Choosing N-representability conditions beyond P, Q and G: 8 electrons in 6 orbitals of carbonyl ylide with its O–C3 bond stretched to 1.70 Å

Carbonyl ylide (C₂H₄O, SMILES C=[O+][CH2-], with its heavy atoms numbered from the left), with its O–C3 bond stretched from 1.29 to 1.70 Å. Bond lengths in Å: C1–O 1.28; C3–H6 1.08. We keep 8 electrons in 6 localized RHF/6-31G* orbitals, and freeze the other 16. Filled in the mean field: 1 = sp(O), 2 = σ(C3–H6), 3 = π(C1–O), 4 = p(C3). Empty: 5 = π*(C1–O), 6 = σ*(C3–H6).

H = Σ h_pq E_pq + ½ Σ (pq|rs)(E_pq E_rs − δ_qr E_ps), where E_pq = a_p†a_q + b_p†b_q, and a and b annihilate up and down electrons. Our bounds are for this finite model, defined by these rounded integrals, with h_pq = h_qp, (pq|rs) = (qp|rs) = (rs|pq) and all others zero. Repulsion integrals under 2 were replaced by their mean field. All energies are in millihartree.
h11 = −3833, h22 = −3106, h33 = −3284, h44 = −2631, h55 = −2558, h66 = −2188, h12 = 18, h16 = −35, h26 = −299, h34 = −185, h35 = 569, h45 = −81
(11|11) = 902, (11|22) = 225, (11|33) = 598, (11|44) = 276, (11|55) = 458, (11|66) = 230, (22|22) = 694, (22|33) = 225, (22|44) = 441, (22|55) = 234, (22|66) = 643, (33|33) = 592, (33|44) = 272, (33|55) = 489, (33|66) = 224, (44|44) = 472, (44|55) = 278, (44|66) = 427, (55|55) = 491, (55|66) = 231, (66|66) = 646
(13|13) = 54, (14|14) = 2, (15|15) = 32, (16|16) = 3, (24|24) = 42, (25|25) = 6, (26|26) = 154, (34|34) = 15, (35|35) = 143, (45|45) = 62, (46|46) = 24, (56|56) = 4
(11|12) = 2, (11|16) = 35, (11|26) = 35, (11|34) = 35, (11|35) = −192, (11|45) = −43, (22|16) = −14, (22|26) = 14, (22|34) = 21, (22|35) = −22, (22|45) = 91, (33|16) = 19, (33|26) = 30, (33|34) = 11, (33|35) = −112, (33|45) = −64, (44|12) = −4, (44|16) = −7, (44|26) = 91, (44|34) = 24, (44|35) = −26, (44|45) = 85, (55|16) = 12, (55|26) = 32, (55|34) = −15, (55|35) = −7, (55|45) = −70, (66|16) = −14, (66|26) = −13, (66|34) = 21, (66|35) = −25, (66|45) = 87
(12|26) = −5, (13|14) = 8, (13|15) = −40, (13|24) = 2, (14|15) = −6, (15|24) = −3, (16|35) = −8, (16|45) = −6, (23|24) = 2, (24|25) = 16, (24|46) = 28, (24|56) = 11, (25|46) = 11, (25|56) = 4, (26|34) = 8, (26|35) = −9, (26|45) = 28, (34|35) = −39, (34|45) = 17, (35|45) = −21, (46|56) = 10

How cheaply can we bound the energy E of the lowest singlet to within 0.1? The variational 2-RDM (two-electron reduced density matrix) lower bound, or bootstrap, is a semidefinite program. Its unknowns are the one- and two-body moments (expectation values), and it minimizes ⟨H⟩ under conditions that the true state meets. The moments that it finds, the minimizer, need not be those of any state. They can be taken real, and averaged over spin rotations and the changes of orbitals' signs that leave H unchanged. We start with the sum rules ⟨N⟩ = 8, ⟨E_pq N⟩ = 8⟨E_pq⟩ and ⟨S²⟩ = 0, and with ⟨O†O⟩ ≥ 0 for every O that removes two electrons (the P condition), adds two (Q) or moves one (G). At each step we try further conditions, going on to larger ones, up to a limit, if none gains much. We shortlist them by their results, and from that list keep the cheapest that meets the target, or else the cheapest that gains at least three quarters as much as the best.

For orbital 1, say, n1 = E11, m1 = 2 − n1, S1 is its spin, and z1, s1 and d1 project on zero, single and double occupation. A configuration lists the number of electrons in each orbital. The upper bound comes from a trial state, here the lowest singlet eigenvector, at −15179.919. Its main configurations, with their weights rounded down, are 222200 92.3%, 220220 3.1%, 222020 1.4%, 221120 1.1%, 222110 0.76%, 202202 0.66%. Numbers are computed in floating point unless they are called proved. Proved bounds are rounded outwards. Unproved energies and gains can be off by 1 in their last digit, as we round them so that they add up. Working uses the printed numbers, an expectation value given without working uses the unrounded moments, and a 0 may be a small number rounded.

Step 1. P, Q and G give −15181.932, which leaves a gap of 2.013. We show a few of the moments, rounded, in units of 10⁻⁴. We mostly pick ones that differ a lot from the trial state's, or that a test below depends on.
moment | meaning | trial state | minimizer
d6 | σ*(C3–H6) doubly occupied | 74 | 89
m2n6 | holes in σ(C3–H6) times electrons in σ*(C3–H6) | 304 | 336
m4n6 | holes in p(C3) times electrons in σ*(C3–H6) | 37 | 150
n5n6 | electrons in π*(C1–O) times electrons in σ*(C3–H6) | 42 | 189
S4·S6 | spin correlation of p(C3) and σ*(C3–H6) | 4 | 15
E54 | an electron from p(C3) to π*(C1–O) | −1000 | −1049
E64² | a pair from p(C3) to σ*(C3–H6) | −285 | −667
Against the trial state, the minimizer changes the terms of H that move no electrons by +3.44. Among the others, it saves most on moving an electron from p(C3) to π*(C1–O) (−1.76), then a pair from p(C3) to σ*(C3–H6) (−0.92), then a pair from p(C3) to π*(C1–O) (−0.85).
With K = n5 + n6 electrons excited, ⟨K(K − 1)⟩/⟨K⟩ would be 1 for double excitations alone. It is 0.96 in the trial state and 1.11 in the minimizer, whose excitations come in larger bunches.

Erdahl's T1 condition is ⟨O†O + OO†⟩ ≥ 0 for any sum O of products of three annihilators. The three-body terms cancel. T2 is like T1, but for products of a creator followed by two annihilators. The negative eigenvalues of the whole T1 matrix, over spin orbitals, add up to −269 in those units, with most weight on products of the orbitals 246 (21%), 455 (20%), 355 (15%) and 456 (7%). Those of T2 add up to −1824, led by 5†26 (8%), 2†45 (4%), 4†45 (4%) and 4†26 (4%).

To find the numbered tests, we scan thousands of simple inequalities at the minimizer, and pick a few that it breaks, favouring short ones with a large estimated gain.

(1) W = S5·S6 − 2 S4·S6 vanishes unless σ*(C3–H6) has an unpaired electron. If only orbital 5 has one too, W ≥ −¾, and if only 4 has, W ≥ −½. If both have, W is −¼ in the quartet and ¼ ± ½√7 in the doublets. So, rounding down, W ≥ −(9/8) s6.
⟨(9/8) s6 + S5·S6 − 2 S4·S6⟩ = (9/8)(18) + (−21) − 2(15) ≈ −31, which is impossible. The trial state gives 5.8.

(2) An odd number of electrons in σ(C3–H6), π*(C1–O) and σ*(C3–H6) leaves a net spin. With Y = m2 + n5 − n6 − 1 and T = S2 + S5 + S6, Y + 2Tz is odd, so its square is at least 1, and averaging over rotations gives 3Y² + 4T² ≥ 3.
⟨Y²⟩ = ⟨1 − m2 − n5 + 3 n6 + 2 z2 + 2 d5 + 2 d6 + 2 m2n5 − 2 m2n6 − 2 n5n6⟩ = 10000 − 171 − 1350 + 3(195) + 2(77) + 2(583) + 2(89) + 2(112) − 2(336) − 2(189) = 9736
⟨T²⟩ = ⟨¾ s2 + ¾ s5 + ¾ s6 + 2 S2·S5 + 2 S2·S6 + 2 S5·S6⟩ = ¾(17) + ¾(184) + ¾(18) + 2(−7) + 2(−5) + 2(−21) ≈ 98
⟨3Y² + 4T² − 3⟩ = 3(9736) + 4(98) − 30000 = −400, which is impossible. The trial state gives 67.

Braces limit O to some orbitals. Three sets in braces give the orbitals for each of O's three factors. Doublet or quartet limits O to that spin. We can ask that a few orbitals have a positive reduced density matrix, with only the electron numbers and spins that the other orbitals can complete. Its higher moments are new unknowns, shared with any other condition on those orbitals.
A condition's cost is its number of Lagrange multipliers: one for an equation or inequality, and r(r + 1)/2 for each spin block with r rows, which makes 2034 for P, Q and G. Its least eigenvalue is that of its matrix at the current minimizer, in the moments' units, with a row for each distinct product of operators. Its gain is the rise in the bound when we add it and solve again. A density matrix has a row for each allowed state. Higher moments are chosen to make the least eigenvalue as large as possible, even where kept conditions share them.
To search for good orbitals for a type of condition, we estimate the gains of many choices, solve with up to three of the most promising, and list the best. Other candidates may just take the orbitals of a numbered test. In all we solve with 13 conditions, and list 7.
condition | cost | least eigenvalue | gain
(2) for every choice of orbitals | 60 | – | 0.461
density matrix of {4,5,6} | 91 | −2.0 | 0.322
(1) for every choice of orbitals | 120 | – | 0.164
T1 on {2,4,5,6} | 220 | −26 | 1.122
quartet T2 on {2,3,4,6}†{2,5,6}{4,5,6} | 300 | −22 | 1.045
quartet T2 on {2,4,5,6} | 300 | −26 | 1.344
T2 on {4,5,6}†{2,6}{2,4,6} | 345 | −21 | 1.008
We keep T1 on {2,4,5,6}, and the gap falls to 0.891.

Step 2.
moment | meaning | trial state | minimizer
z2 | σ(C3–H6) empty | 71 | 72
m2n6 | holes in σ(C3–H6) times electrons in σ*(C3–H6) | 304 | 320
m3n6 | holes in π(C1–O) times electrons in σ*(C3–H6) | 13 | 78
n5n6 | electrons in π*(C1–O) times electrons in σ*(C3–H6) | 42 | 166
E52E64 | electrons from σ(C3–H6) to π*(C1–O) and from p(C3) to σ*(C3–H6) | −156 | −372

The negative eigenvalues of T1 add up to −132, led by 455 (26%), 355 (21%), 266 (10%) and 345 (8%). Those of T2 add up to −1215, led by 3†45 (7%), 5†26 (6%), 4†35 (4%) and 2†26 (3%).

(3) An odd number of electrons in σ(C3–H6), π*(C1–O) and σ*(C3–H6) leaves a net spin. With Y = m2 + n5 − n6 − 1 and T = 2 S1 + S2 + S5 + S6, Y + 2Tz is odd, so 3Y² + 4T² ≥ 3.
⟨Y²⟩ = ⟨1 − m2 − n5 + 3 n6 + 2 z2 + 2 d5 + 2 d6 + 2 m2n5 − 2 m2n6 − 2 n5n6⟩ = 10000 − 164 − 1293 + 3(195) + 2(72) + 2(576) + 2(81) + 2(96) − 2(320) − 2(166) = 9806
⟨T²⟩ = ⟨3 s1 + ¾ s2 + ¾ s5 + ¾ s6 + 4 S1·S2 + 4 S1·S5 + 4 S1·S6 + 2 S2·S5 + 2 S2·S6 + 2 S5·S6⟩ = 3(6) + ¾(19) + ¾(140) + ¾(34) + 4(1) + 4(−1) + 4(−5) + 2(2) + 2(−5) + 2(−21) ≈ 95
⟨3Y² + 4T² − 3⟩ = 3(9806) + 4(95) − 30000 = −202, which is impossible. The trial state gives 67. Mixing in 202/269 ≈ 75% of the trial state would repair it, so alone it can close at most that much of the gap.

(4) X = n6 − m2, the electrons in σ(C3–H6) and σ*(C3–H6) less 2, takes integer values, so X² ≥ X.
⟨X⟩ = ⟨n6 − m2⟩ = 195 − 164 = 31
⟨X²⟩ = ⟨m2 + n6 + 2 z2 + 2 d6 − 2 m2n6⟩ = 164 + 195 + 2(72) + 2(81) − 2(320) = 25
⟨½X(X − 1)⟩ = ½(25) − ½(31) = −3, which is impossible. The trial state gives 2.2. So alone it can close at most 3/5.2 ≈ 58% of the gap.

We solve with 12 conditions, and list 6.
condition | cost | least eigenvalue | gain
(4) alone | 1 | – | 0.025
(3) alone | 1 | – | 0.083
T2 on {2,4,5}†{2}{5,6} | 99 | −8.2 | 0.173
T1 on {1,3,4,5} | 220 | −18 | 0.221
quartet T2 on {2,4,5,6} | 300 | −9.5 | 0.335
quartet T2 on {2,4,5}†{2,4,5,6}{3,4,5,6} | 465 | −9.4 | 0.394
We keep quartet T2 on {2,4,5,6}, and the gap falls to 0.556.

Step 3.
moment | meaning | trial state | minimizer
m1n6 | holes in sp(O) times electrons in σ*(C3–H6) | 3 | 21
m2n5 | holes in σ(C3–H6) times electrons in π*(C1–O) | 38 | 64
n5n6 | electrons in π*(C1–O) times electrons in σ*(C3–H6) | 42 | 81
E54 | an electron from p(C3) to π*(C1–O) | −1000 | −1028
E52E64 | electrons from σ(C3–H6) to π*(C1–O) and from p(C3) to σ*(C3–H6) | −156 | −194

The negative eigenvalues of T1 add up to −34, led by 166 (22%), 455 (14%), 355 (13%) and 256 (10%). Those of T2 add up to −630, led by 2†16 (5%), 4†45 (4%), 3†46 (4%) and 5†56 (3%).

A triangle inequality says that the probabilities of an occupation pattern on three spin orbitals and of its opposite have a nonnegative sum.
We solve with 19 conditions, and list 9.
condition | cost | least eigenvalue | gain
quartet T2 on {1,3,4,5,6}†{2,6}{5,6} | 120 | −2.6 | 0.016
T1 on {1,3,4,5} | 220 | −2.7 | 0.026
quartet T2 on {2,3,4,5} | 300 | −1.3 | 0.030
T2 on {4,5}†{2,6}{3,4,5} | 378 | −7.1 | 0.039
all triangle inequalities | 440 | 0.59 | 0.000
quartet T2 on {2,4,5}†{2,4,5,6}{3,4,5,6} | 465 | −5.5 | 0.088
density matrix of {2,4,5,6} | 507 | −0.36 | 0.264
T2 on {3,4,5}†{2,6}{3,4,5} | 837 | −8.7 | 0.123
T1 on {1,3,4,5,6} | 875 | −3.5 | 0.042
The last addition has cut the gain of T1 on {1,3,4,5} from 0.221 to 0.026. We keep the density matrix of {2,4,5,6}, and the gap falls to 0.292.

Step 4. The unit is now 10⁻⁵.
moment | meaning | trial state | minimizer
z1 | sp(O) empty | 26 | 31
m1m2 | holes in sp(O) times holes in σ(C3–H6) | 1 | 87
m1n6 | holes in sp(O) times electrons in σ*(C3–H6) | 32 | 155
S1·S6 | spin correlation of sp(O) and σ*(C3–H6) | −23 | −36
E61 | an electron from sp(O) to σ*(C3–H6) | −771 | −910
Against the trial state, the minimizer changes the terms of H that move no electrons by +0.675. Among the others, it saves most on moving an electron from sp(O) to σ*(C3–H6) (−0.117), then two electrons from sp(O) and π(C1–O) to π*(C1–O) and σ*(C3–H6) (−0.116), then two electrons from σ(C3–H6) and p(C3) to π*(C1–O) and σ*(C3–H6) (−0.103).

The negative eigenvalues of T1 add up to −157, led by 166 (38%), 355 (20%), 455 (10%) and 266 (8%). Those of T2 add up to −2812, led by 2†16 (8%), 3†16 (7%), 1†23 (4%) and 4†16 (4%).

(5) The spin of σ*(C3–H6) can couple to sp(O) only while that holds one electron, and S1·S6 is −¾ in a singlet and ¼ in a triplet. So S1·S6 ≥ −¾ s1.
⟨¾ s1 + S1·S6⟩ = ¾(40) + (−36) = −6, which is impossible. The trial state gives 0.2.

We solve with 21 conditions, and list 10.
condition | cost | least eigenvalue | gain
(5) for every choice of orbitals | 30 | – | 0.004
T2 on {1,3}†{6}{1,2,3,4} | 172 | −25 | 0.022
quartet T2 on {1,3,5,6} | 300 | −20 | 0.038
density matrix of {1,3,5,6} | 507 | −3.2 | 0.118
quartet T2 on {1,2,4,6}†{1,3,5,6}{2,3,5,6} | 820 | −19 | 0.041
T2 on {3,4,5}†{2,6}{3,4,5} | 837 | −26 | 0.032
T1 on {1,3,4,5,6} | 875 | −21 | 0.041
quartet T2 on {1,3,4,5,6} | 1275 | −26 | 0.102
all of T1 | 2695 | −35 | 0.072
quartet T2 on {1,2,4,5,6}†{1,3,4,5,6}{2,3,4,5,6} | 2850 | −33 | 0.182
We keep quartet T2 on {1,2,4,5,6}†{1,3,4,5,6}{2,3,4,5,6}, and the gap falls to 0.110.

Step 5.
moment | meaning | trial state | minimizer
n6 | electrons in σ*(C3–H6) | 1689 | 1712
m1m2 | holes in sp(O) times holes in σ(C3–H6) | 1 | 13
m1n6 | holes in sp(O) times electrons in σ*(C3–H6) | 32 | 52
E62² | a pair from σ(C3–H6) to σ*(C3–H6) | −16820 | −16845
E62E53 | electrons from σ(C3–H6) to σ*(C3–H6) and from π(C1–O) to π*(C1–O) | 1190 | 1440

The negative eigenvalues of T1 add up to −19, led by 356 (41%), 456 (21%), 355 (18%) and 266 (11%). Those of T2 add up to −471, led by 3†35 (6%), 4†35 (5%), 3†46 (4%) and 5†56 (4%).

condition | cost | least eigenvalue | gain
density matrix of {1,3,5,6} | 507 | −0.35 | 0.019
all of T1 | 2695 | −6.1 | 0.005
T2 on {2,3,4,5,6}†{3,4,5}{3,5,6} | 2950 | −7.3 | 0.004
We keep the density matrix of {1,3,5,6}, and the gap falls to 0.091.

T2′ extends T2 by letting each of its two squares add its own single annihilators, on any of the same orbitals, to O.
These five additions cost 4384, and meet the target. Leaving out each addition in turn would lose 0.000, 0.000, 0.029, 0.083 and 0.019. So quartet T2 on {2,4,5,6}, the costliest that the target can spare, could now be dropped, which would save 300 and leave a gap of 0.091. For comparison, P, Q and G would leave 0.438 with all of T1 at a cost of 2695, or 0.018 with all of T2′ at a cost of 30201.

For the conditions that we kept, the Lagrange multipliers write H as a constant plus terms with nonnegative expectation values (a sum-of-squares certificate, too long to print). Rounding them and the trial state, checking in exact arithmetic and rounding the result outwards proves −15180.010 ≤ E ≤ −15179.918.
Evaluating the certificate in the trial state shows where the remaining gap is, rounded so as to add up: 0.005 in Q, 0.039 in G, 0.013 in the density matrix of {2,4,5,6}, 0.024 in quartet T2 on {1,2,4,5,6}†{1,3,4,5,6}{2,3,4,5,6} and 0.010 in the density matrix of {1,3,5,6}. The other conditions have under 0.001 each.